A two-dimensional exciton near a metal gate

At the distance d = 10 begins a metal, so v = 1/r − 1/√(r² + 400). In excitonic units the relative motion in the continuum plane has H = −½∇² + V, with V = −v. Enclose E, the second level with angular momentum m = 1.

Bounds are rounded outwards (lower ones down, upper ones up). Gaps and percentages come from the printed numbers.

On radial functions, with measure r dr, H = −½(d²/dr² + (1/r)d/dr) + 0.5/r² + V. Near 0, v ≈ 1/r − 0.05, and far out v ≈ 200/r³. Since V ≥ −1/r, the Coulomb level with one node, n = 5/2, gives E ≥ −1²/(2·2.5²) = −2/25.

Some values, each from the unrounded v:
r | r·v | V
0.3 | 0.985 | −3.28
0.9 | 0.955 | −1.06
2 | 0.900 | −0.450
5 | 0.757 | −0.151
7 | 0.670 | −0.0957
9 | 0.590 | −0.0655
10 | 0.553 | −0.0553
20 | 0.293 | −0.0146
50 | 0.0715 | −0.00143

Temple's E ≥ ⟨H⟩ − variance/(ρ − ⟨H⟩) needs a floor ρ under all but two levels of m = 1. Counting nodes in a staircase below V gives ρ = −0.0058.

Lehmann's and Ritz's bounds from r (1 + (α − 2/3)r)exp(−αr), with a geometric sequence of α chosen afresh in each row. The moments (uncertified) are Ritz's, and the variance is that of the mixture with the highest Temple bound. Gaps are relative to the binding at the best upper bound.
functions | first α | ratio | ⟨r⟩ | ⟨v⟩ | variance | lower | upper | gap/binding | seconds, given the α
2 | 0.33 | 1.3 | 9.49 | 0.106 | 9.8e-8 | −0.0349038 | −0.0349003 | 1.0e-4 | 0.02
3 | 0.33 | 1.3 | 9.48 | 0.106 | 8.7e-8 | −0.0349020 | −0.0349004 | 4.6e-5 | 0.02
4 | 0.3 | 1.3 | 9.49 | 0.106 | 3.1e-9 | −0.034901285 | −0.034901204 | 2.3e-6 | 0.02
6 | 0.3 | 1.2 | 9.48 | 0.106 | 3.2e-11 | −0.03490121466 | −0.03490121440 | 7.4e-9 | 0.03

So −0.03490121466 ≤ E ≤ −0.03490121440. Half of the variance comes from r < 3.7 with two functions, and from r < 22 with 6. Relative to the binding energy, the earlier lower bound falls short of the best upper one by 129% (Coulomb).

Some low levels:
m, level | lower | upper
0, 1 | −1.950024 | −1.950023
1, 1 | −0.172900 | −0.172899
0, 2 | −0.173098 | −0.173097
2, 1 | −0.033601 | −0.033600
1, 2 | −0.034902 | −0.034901
0, 3 | −0.035313 | −0.035312
So 2p lies at least 0.000197 above 2s, with which 1/r makes it degenerate. The first two s levels' upper bounds give binding energies in the ratio 11, against 9 for 1/r.